Bounds on the charge gap of a seven-site cluster with eight bonds in the Hubbard model

The seven sites have one orbital each, and the eight bonds are 1–2, 3–4–5–6, 1–3, 1–6, 1–7 and 3–6. The Hamiltonian is H = −t Σ hᵢⱼ + U Σ nᵢ↑nᵢ↓, where hᵢⱼ = Σσ (c†ᵢσ cⱼσ + h.c.) hops along a bond. Here t = −1 and U = 8, so energies are in units of |t|.

E(N) is the lowest energy of this finite lattice model with N electrons and any spin. We bound Δ = E(8) + E(6) − 2E(7).

Bounds are rounded outwards (lower ones down, upper ones up). Differences and percentages come from the printed numbers.

The one-electron levels are −2, −1.866, 0 (three times), 1.211 and 2.655, so seven free electrons leave an open shell, with three in the three orbitals at 0.

energy | N = 6 | N = 7 | N = 8 | second difference
free electrons | −7.732 | −7.732 | −7.732 | 0.000
least interaction energy | 0 | 0 | 8 | 8
best determinant found (upper bounds) | −3.162 | −1.716 | 4.815 | 5.085
Lanczos vector (upper bounds) | −3.884 | −2.299 | 3.878 | 4.592

The Lanczos vectors have spins 1, 1/2 and 0. To prove Δ > 0, lower bounds on E(6) and E(8) must add up to more than 2×(−2.299) = −4.598. For each N we minimize ⟨H⟩ over moments for which ⟨A†B⟩ is a positive semidefinite matrix and ⟨A†(Σnᵢ − N)⟩ = 0, averaging over the four permutations of the sites that preserve H, and verify the dual solution in interval arithmetic. For N = 7 every multiplet has a member with total Sᶻ = ½, so that is fixed too. At odd N, operators that lead to an impossible sector are set to annihilate the state. Rung 0 draws A and B from 1, cᵢσ, nᵢ, nᵢ↑nᵢ↓, cᵢ↑cᵢ↓ and the spins Sᵢ, and each later rung adds a family, all together with adjoints, spin-rotated images and i ↔ j.

rung | added | most moments | seconds | E(6) ≥ | E(7) ≥ | E(8) ≥ | Δ ≥ | Δ ≤
0 | – | 133 | 0.1 | −7.730 | −7.717 | 0.267 | −2.865 | 15.428
1 | nᵢ↓cᵢ↑ on the 7 sites | 187 | 0.1 | −5.239 | −3.118 | 2.654 | 2.013 | 6.230
2 | Sᶻᵢcⱼ↑ + S⁻ᵢcⱼ↓ on the 8 bonds | 402 | 0.3 | −4.476 | −2.538 | 3.406 | 3.528 | 5.070
3 | Sᶻᵢcₖ↑ + S⁻ᵢcₖ↓ on the 9 pairs i, k two bonds apart | 745 | 0.9 | −4.251 | −2.379 | 3.621 | 3.968 | 4.752
4 | c†c and cc on all 21 pairs (the D, Q and G conditions) | 1136 | 2.7 | −4.216 | −2.365 | 3.656 | 4.038 | 4.724
5 | nᵢcⱼ↑ on the 8 bonds | 1441 | 4.0 | −4.180 | −2.359 | 3.686 | 4.104 | 4.712
6 | three-site density matrices, ρ ⪰ 0 on the 12 connected triples | 1933 | 5.9 | −4.109 | −2.350 | 3.750 | 4.239 | 4.694
7 | Sᵢ×Sⱼ on the 8 bonds | 2021 | 7.7 | −4.108 | −2.343 | 3.751 | 4.241 | 4.680

Rung 1 is the first to prove Δ > 0. By the last, seven electrons are favoured over both 6 and 8 for every chemical potential between −2.299 + 4.108 = 1.809 and 3.751 + 2.299 = 6.050. Rung 2 shows that the determinants' 5.085 is too high. The last brackets on the three energies are 0.224, 0.044 and 0.127 wide, which makes that on Δ 0.439 wide, or 9.6% of the trial states' |Δ|.

Rung 7 gives these bounds when it is told less about the sector.

rung 7 with | E(6) ≥ | E(7) ≥ | E(8) ≥ | Δ ≥ | Δ ≤
no condition on Sᶻ | −4.108 | −2.353 | 3.751 | 4.241 | 4.700
only ⟨Σnᵢ⟩ = N | −4.112 | −2.353 | 3.748 | 4.234 | 4.700

These are some of the last rung's uncertified moments, with the symmetry-averaged trial states' in brackets.

moment | N = 6 | N = 7 | N = 8
⟨n₁⟩ | 0.789 (0.784) | 0.998 (0.996) | 1.252 (1.305)
⟨n₂⟩ | 0.925 (0.936) | 0.999 (0.998) | 1.073 (1.100)
⟨n₃⟩ | 0.810 (0.813) | 1.003 (1.004) | 1.219 (1.220)
⟨n₄⟩ | 0.870 (0.859) | 1.000 (0.999) | 1.082 (1.028)
Σ⟨nᵢ↑nᵢ↓⟩ | 0.150 (0.158) | 0.249 (0.241) | 1.154 (1.155)

Around other electron numbers, rung 7 gives:

N | E(N) ≥ | E(N) ≤ | Δ ≥ | trial Δ | Δ ≤
3 | −4.942 | −4.941 | – | – | –
4 | −5.504 | −5.484 | 1.010 | 1.082 | 1.122
5 | −5.016 | −4.945 | 0.278 | 0.522 | 0.664
6 | −4.108 | −3.884 | 0.409 | 0.524 | 0.972
7 | −2.343 | −2.299 | 4.241 | 4.592 | 4.680
8 | 3.751 | 3.878 | 0.766 | 0.903 | 1.157
9 | 10.865 | 10.958 | 0.183 | 0.335 | 0.521
10 | 18.348 | 18.373 | 0.757 | 0.851 | 0.901
11 | 26.638 | 26.639 | – | – | –